Electrons at fillings 1/9, 1/3 and 4/9 of graphene's N = 1 Landau level, with Rytova–Keldysh screening

Spin-polarized electrons on the infinite plane are confined to graphene's N = 1 Landau level, with ν particles per flux quantum. Lengths are in magnetic lengths ℓ, and energies in e²/ℓ. The sheet is polarizable, with screening length 8. The pair potential is v(r) = ∫₀^∞ exp(−z) dz/√(r² + 64z²), with transform v̂(k) = 2π/(k(1 + 8k)). The level's form factor is F = 1 − (1/4)x, with x = k². We bound ε, the least interaction energy per particle less the uniform mean field, in this projected model.

Bounds are rounded outwards: lower ones and their terms down, and upper ones (the trial states' energies) up. Gaps and percentages come from the printed numbers.

The guiding centres Rⱼ have a structure factor s = ⟨|Σⱼ exp(ik·Rⱼ)|²⟩/N ≥ 0, averaged over angles and without the mean density's peak. Write x = k² and [f] = ∫s f exp(−x/2) dx. A particle has on average aₘ = 2ν − 2(−1)ᵐ + [Lₘ] ≥ 0 partners of relative angular momentum m, with Laguerre's Lₘ(x). The statistics make aₘ = 0 for even m. With U = (1 − (1/4)x)² v̂/(4π), ε = ε₀ + [U]/2, where ε₀ = −½∫U exp(−x/2) dx = −0.121837, rounded down. Since s ≥ 0, any W ≤ U has [W] ≤ [U]. A certificate is a W whose moment the constraints bound from below. Interval arithmetic proves each inequality for all x > 0.

Those are the pair constraints. For three-fermion operators O, ⟨O†O + OO†⟩ ≥ 0 gives matrix conditions on the same unknowns. T2 is for a pair with odd m and a hole with angular momentum j about it, up to some m + j. Its diagonal is aₘ/4 + [ψ] ≥ 1, where ψ = 2(i!/(i + l)!) xˡ Lᵢ⁽ˡ⁾(x)² exp(−x/2), i = min(m, j) and l = |m − j|. T1 is for three particles, up to some total angular momentum, and starts with 3a₁ + a₃ ≥ 16 − 16/(3ν).

ν = 1/9.
W = 0.0538L₀ + 0.0329L₁ + 0.0194L₂ + 0.011L₃ + 0.006L₄ + 0.0032L₅ + 0.0014L₆ + 0.0006L₇ = 0.1283 − 0.1573x + 0.154x²/2 − 0.116x³/6 + 0.064x⁴/24 − 0.0242x⁵/120 + 0.0056x⁶/720 − 0.0006x⁷/5040 ≤ U

x | 0.5 | 1 | 2 | 3.9 | 7 | 9.5 | 15
U | 0.08133 | 0.03125 | 0.00718 | 0.00001 | 0.00480 | 0.01195 | 0.03053
W | 0.06664 | 0.03114 | 0.00373 | −0.00013 | −0.00087 | 0.00890 | −0.04348

So [W] = 0.0658 − 0.2566ν + 0.0329a₁ + 0.011a₃ + 0.0032a₅ + 0.0006a₇, and ε ≥ −0.121837 + 0.018644 = −0.103193.

ν = 1/3. Use T2 for m = 1 and j = 2, with ψ = x(2 − x)² exp(−x/2). The optimum with pair constraints alone violates it, with a₁/4 + [ψ] = 0.851.
W = 0.01881L₀ + 0.00921L₁ + 0.00259L₂ + 0.0003L₃ + 0.00236ψ = 0.03091 − 0.01529x + 0.00349x²/2 − 0.0003x³/6 + 0.00236ψ ≤ U

x | 0.5 | 1 | 2.4 | 4 | 6.2 | 10 | 13.6
U | 0.08133 | 0.03125 | 0.00386 | 0 | 0.00290 | 0.01353 | 0.02560
W | 0.02576 | 0.01875 | 0.00385 | −0.00042 | 0.00290 | 0.01269 | 0.02476

So [W] = 0.02614 − 0.06182ν + 0.00862a₁ + 0.0003a₃ + 0.00236(a₁/4 + [ψ] − 1), and ε ≥ −0.12184 + 0.00276 = −0.11908.

ν = 4/9.
W = 0.00817L₀ + 0.00311L₁ + 0.00111L₂ − 0.00021L₄ = 0.01218 − 0.00449x − 0.00015x²/2 + 0.00084x³/6 − 0.00021x⁴/24 ≤ U

x | 0.5 | 1 | 2 | 3.3 | 8.7 | 15
U | 0.08133 | 0.03125 | 0.00718 | 0.00054 | 0.00952 | 0.03053
W | 0.00993 | 0.00775 | 0.00388 | 0.00054 | 0.00950 | −0.04251

So [W] = 0.01192 − 0.02436ν + 0.00311a₁, and ε ≥ −0.12184 + 0.00054 = −0.12130.

Upper bounds come from Hartree–Fock states. Uniform occupation gives νε₀, and each density wave adds its direct energy less its exchange.

State | ν = 1/9 | ν = 1/3 | ν = 4/9
uniform occupation | −0.01353 | −0.0406 | −0.0541
stripes | −0.08568 (period 7.1) | −0.1044 (period 4.9) | −0.1083 (period 4.6)
triangular Wigner crystal | −0.09887 | −0.1114 | −0.1123
triangular crystal of 2-particle bubbles | −0.07278 | −0.1067 | −0.1110
triangular crystal of 3-particle bubbles | – | −0.0991 | −0.1076

Optimized lower bounds follow, first from the pair constraints up to a given m, and last with one group of them left out.

Constraints | ν = 1/9 | ν = 1/3 | ν = 4/9 | Time
s ≥ 0 alone | −0.12184 | −0.1219 | −0.1219 | –
m ≤ 1 | −0.11748 | −0.1211 | −0.1218 | 0.04 s
m ≤ 3 | −0.10897 | −0.1195 | −0.1216 | 0.07 s
m ≤ 5 | −0.10499 | −0.1195 | −0.1213 | 0.05 s
m ≤ 7 | −0.10298 | −0.1195 | −0.1213 | 0.07 s
m ≤ 11 | −0.10151 | −0.1193 | −0.1213 | 0.1 s
m ≤ 15 | −0.10130 | −0.1192 | −0.1213 | 0.2 s
m ≤ 19 | −0.10129 | −0.1192 | −0.1213 | 0.1 s
pairs and T1 to 15 | −0.10129 | −0.1192 | −0.1204 | 0.2 s
pairs and T2 to 4 | −0.10129 | −0.1190 | −0.1212 | 0.1 s
pairs and T2 to 10 | −0.10129 | −0.1180 | −0.1192 | 0.3 s
pairs and T1 to 15 and T2 to 16 | −0.10128 | −0.1175 | −0.1190 | 1.3 s
m ≤ 19 without the statistics' zeros | −0.10129 | −0.1194 | −0.1215 | –
m ≤ 19 without aₘ ≥ 0 | −0.12144 | −0.1216 | −0.1216 | –

With gaps relative to the best trial state's gain over uniform occupation:
At ν = 1/9, −0.10128 ≤ ε ≤ −0.09887 (2.8%); T1 and T2 close 0.41% of the gap that pairs leave.
At ν = 1/3, −0.1175 ≤ ε ≤ −0.1114 (8.6%); T1 and T2 close 22% of the gap that pairs leave.
At ν = 4/9, −0.1190 ≤ ε ≤ −0.1123 (12%); T1 and T2 close 26% of the gap that pairs leave.

The first amplitudes at the relaxations' optima are uncertified, and 0 means under 0.0005.

m | 1 | 3 | 5 | 7
pseudopotential Vₘ | 0.193 | 0.156 | 0.136 | 0.123
ν = 1/9: aₘ with pair constraints | 0 | 0 | 0 | 0
with T1 and T2 | 0 | 0 | 0 | 0
in the best trial state | 0 | 0.0007 | 0.01 | 0.06
ν = 1/3: aₘ with pair constraints | 0 | 0.38 | 4.95 | 0.91
with T1 and T2 | 0 | 1.56 | 2.15 | 0.95
in the best trial state | 0.28 | 1.40 | 2.08 | 1.52
ν = 4/9: aₘ with pair constraints | 0 | 3.39 | 3.17 | 0
with T1 and T2 | 0.39 | 2.87 | 2.09 | 1.17
in the best trial state | 0.83 | 2.31 | 2.05 | 1.29